How low can the energy of Na₄Cl₄ go?

112 nonrelativistic electrons move in the continuum among 8 fixed point nuclei: four of charge 17 and four of charge 11. All Coulomb terms are included. E is the infimum of the ground-state energy, in hartrees, over all positions of the nuclei at which balls around them don't overlap, of radius 1.4 bohr for Cl and 1.4 bohr for Na. Bound it by hand.

Final and intermediate bounds are rounded outwards (lower ones down, upper ones up), with the constant K rounded down. Gaps come from the printed bounds.

1. The united atom. Drop every repulsion, and give a nucleus of charge Z the share Z/112 of the kinetic energy. The Hamiltonian becomes an average of bare atoms of charge 112, whose shells fill as 2, 8, 18, 32, 50, 2:
E ≥ −6272·(2 + 8/4 + 18/9 + 32/16 + 50/25 + 2/36) = −567616/9 ≥ −63069.

2. The nearest nucleus. The potential is linear in each nuclear charge, so at worst each is 0 or 17. By Baxter's inequality the whole potential energy is at least −Σ 35/dᵢ, where dᵢ is electron i's distance from the nearest nucleus. The kinetic energy at density ρ is at least K∫ρ^(5/3) (Lieb–Thirring), with K = 2.23 (Frank, Hundertmark, Jex and Nam), and Kρ^(5/3) − Wρ ≥ −cW₊^(5/2) with c = 0.4(0.6/K)^(3/2). Here c ≤ 0.0559. For W = 35/d − 35/0.34, ∫W₊^(5/2) ≤ 8·(5π²/4)·35^(5/2)·√0.34 ≤ 417100, so
E ≥ −0.0559·417100 − 112·35/0.34 ≥ −34846.

3. Neutral balls. By Lieb and Oxford, Σ 1/rᵢⱼ averages at least the Hartree energy D less 1.68∫ρ^(4/3). Since 1.68ρ^(4/3) ≤ 0.2ρ^(5/3) + 0.84²ρ/0.2, that costs 0.84²·112/0.2 ≤ 395.2 and leaves K = 2.03, with c ≤ 0.0643. Replace D by its tangent at a set of spherical clouds, each of which screens one nucleus to W = Z(1 − r/R)²/r within a radius R that fits in its ball. By Newton's theorem the clouds' mutual energy cancels the nuclear repulsion. Each cloud's own energy is 2Z²/(3R), and ∫W^(5/2) = (2048π/693)Z^(5/2)√R.
Cl, with R = 0.66: 2·17²/(3·0.66) + 0.0643·(2048π/693)·17^(5/2)·√0.66 ≤ 869.9
Na, with R = 0.77: 2·11²/(3·0.77) + 0.0643·(2048π/693)·11^(5/2)·√0.77 ≤ 315.0
So E ≥ −4·869.9 − 4·315.0 − 395.2 ≥ −5135.

4. Separate atoms as the trial state. For this bound, take the fillings 1s² 2p⁶ 2s² 3d⁷ and 1s² 2p⁶ 2s² 3s¹, which needn't be the atom's own. Average over determinants and drop exchange. By Newton's theorem each pair repels by at most ⟨1/r⟩ of its later member, so each subshell sees a point charge Z* and can be hydrogenic. Within a nodeless one there is a further factor 1 − C(4n, 2n)/16ⁿ, at most 5/8 for 1s, 0.73 for 2p and 0.78 for 3d. Some combination of hydrogenic 1s, 2s and 3s is orthogonal to the 1s and 2s already chosen, and serves as 3s with energy at most −Z*²/18; likewise for 2s.
Cl 1s²: Z* = 17 − 5/16 = 16.6875, energy −2·16.6875²/2 ≤ −278.4
Cl 2p⁶: Z* = 17 − 2 − 2.5·0.73 = 13.175, energy −6·13.175²/8 ≤ −130.1
Cl 2s²: Z* = 17 − 8 − 0.5 = 8.5, energy −2·8.5²/8 ≤ −18.0
Cl 3d⁷: Z* = 17 − 10 − 3·0.78 = 4.66, energy −7·4.66²/18 ≤ −8.4
Na 1s²: Z* = 11 − 5/16 = 10.6875, energy −2·10.6875²/2 ≤ −114.2
Na 2p⁶: Z* = 11 − 2 − 2.5·0.73 = 7.175, energy −6·7.175²/8 ≤ −38.6
Na 2s²: Z* = 11 − 8 − 0.5 = 2.5, energy −2·2.5²/8 ≤ −1.5
Na 3s¹: Z* = 11 − 10 = 1, energy −1²/18 ≤ −0.055
Adding the atoms, E ≤ −4·434.9 − 4·154.355 ≤ −2357.

Result: −5135 ≤ E ≤ −2357. Relative to the trial state's total binding, 2357, the gaps are 2576% (united atom), 1378% (Baxter and Lieb–Thirring) and 118% (neutral balls).